A moment hierarchy for spins 1 on a sawtooth ring of 9 triangles

All 18 sites have spin s = 1. H = Σ J Sᵢ·Sⱼ over 27 bonds:
J = 1 on the path 1–2–…–18, 1–3, 1–17, 1–18, 3–5, 5–7, 7–9, 9–11, 11–13, 13–15, 15–17
It has 3.9×10⁸ states and 18 site symmetries. Enclose its ground-state energy E₀.

Bounds are rounded outwards (lower ones down, upper ones up). Gaps and percentages come from the printed bounds.

Luttinger–Tisza. As a matrix, J + diag(μ) ⪰ 0 for μ = 2 on {1,3,5,7,9,11,13,15,17} and 1 on {2,4,6,8,10,12,14,16,18}. Then H + ½Σ μSᵢ² is a sum of squares, and E₀ ≥ −½Σ μ s(s+1) = −½(9×2×2 + 9×1×2) ≥ −27.000. With s² instead, unentangled states have ⟨H⟩ ≥ −13.500.

Or split H into solvable pieces and their symmetry images, and add up the minima. S(A) sums the spins on the sites A:
  0.5 S(1,2,3)² ≥ 0 [9 images]
Subtract the squares' s(s+1) terms, 13.5×2 = 27. So E₀ ≥ −27.

Singlets on 1–2, 3–4, 5–6, 7–8, 9–10, 11–12, 13–14, 15–16, 17–18 give E₀ ≤ −9×2 = −18.

Matrix-product states of spin 0 keeping 10, 30, 100 and 300 multiplets (6 s) certify E₀ ≤ −20.997, −21.055, −21.056 and −21.056. From below, minimize ⟨H⟩ over moments that obey ⟨O†O⟩ ≥ 0 for O in a growing span of operators, and two commutator conditions that any ground state meets. Quadratics are Sᵢ·Sⱼ, Sᵢ×Sⱼ and the symmetric traceless tensors SᵢᵃSⱼᵇ (also with i = j). Gaps are relative to the best trial energy, −21.056:
  the identity and the 18 spins, which is Luttinger–Tisza with the best μ (13 moments, <0.1 s): E₀ ≥ −27.000, gap 28%
  + quadratics on the 27 bonds (117 moments, 0.1 s): E₀ ≥ −22.475, gap 6.7%
  + quadratics on 63 pairs within distance 2 (356 moments, 0.4 s): E₀ ≥ −22.344, gap 6.1%
  + quadratics on all 153 pairs (726 moments, 2 s): E₀ ≥ −22.207, gap 5.5%
  + ⟨[H, Sᵢ·Sⱼ×Sₖ]⟩ = 0 (726 moments, 2 s): E₀ ≥ −22.148, gap 5.2%
  + ⟨[O†, [H, O]]⟩ ≥ 0 (726 moments, 5 s): E₀ ≥ −21.854, gap 3.8%
  + Sᵢ(Sⱼ·Sₖ) and Sᵢ·Sⱼ×Sₖ on connected sites (1767 moments, 11 s): E₀ ≥ −21.302, gap 1.2%
So −1.1835 ≤ E₀/18 ≤ −1.1697. Entanglement gains at least −13.5 + 21.056 = 7.556, and the enclosure's width, 0.246, is 3.3% of that.

The quadratics gain 4.793 in reaching −22.207. That bound falls to −22.443 (5% of the gain lost) without Sᵢ·Sⱼ, falls to −25.345 (65% of the gain lost) without Sᵢ×Sⱼ and falls to −22.308 (2% of the gain lost) without the tensors.

Uncertified mean ⟨Sᵢ·Sⱼ⟩ in the last relaxation (trial state in brackets), for 117 of the 153 pairs:
  distance 1: −1.071 (−1.087) on 18 pairs like 1–2, −0.226 (−0.167) on 9 pairs like 1–3
  distance 2: 0.303 (0.317) on 18 pairs like 1–4, −0.114 (−0.140) on 9 pairs like 1–5, 0.177 (0.107) on 9 pairs like 2–4
  distance 3: 0.091 (0.086) on 18 pairs like 1–6, 0.016 (0.028) on 9 pairs like 1–7
  distance 4: 0.003 (−0.041) on 18 pairs like 1–8
  distance 5: 0.031 (−0.011) on 9 pairs like 1–10
The pieces' gap of 28% arises as the trial state's unrounded correlations give 0.5 S(1,2,3)² ≈ 0.66 against 0.

With ⟨H⟩ at most the trial energy, quadratics and commutators certify that in any ground state ⟨Sᵢ·Sⱼ⟩, averaged over the 9 pairs like 1–3, is in [−0.81, 0.214], which leaves its sign open. Likewise S(S+1) ≤ 23.5, so the total spin is at most 4.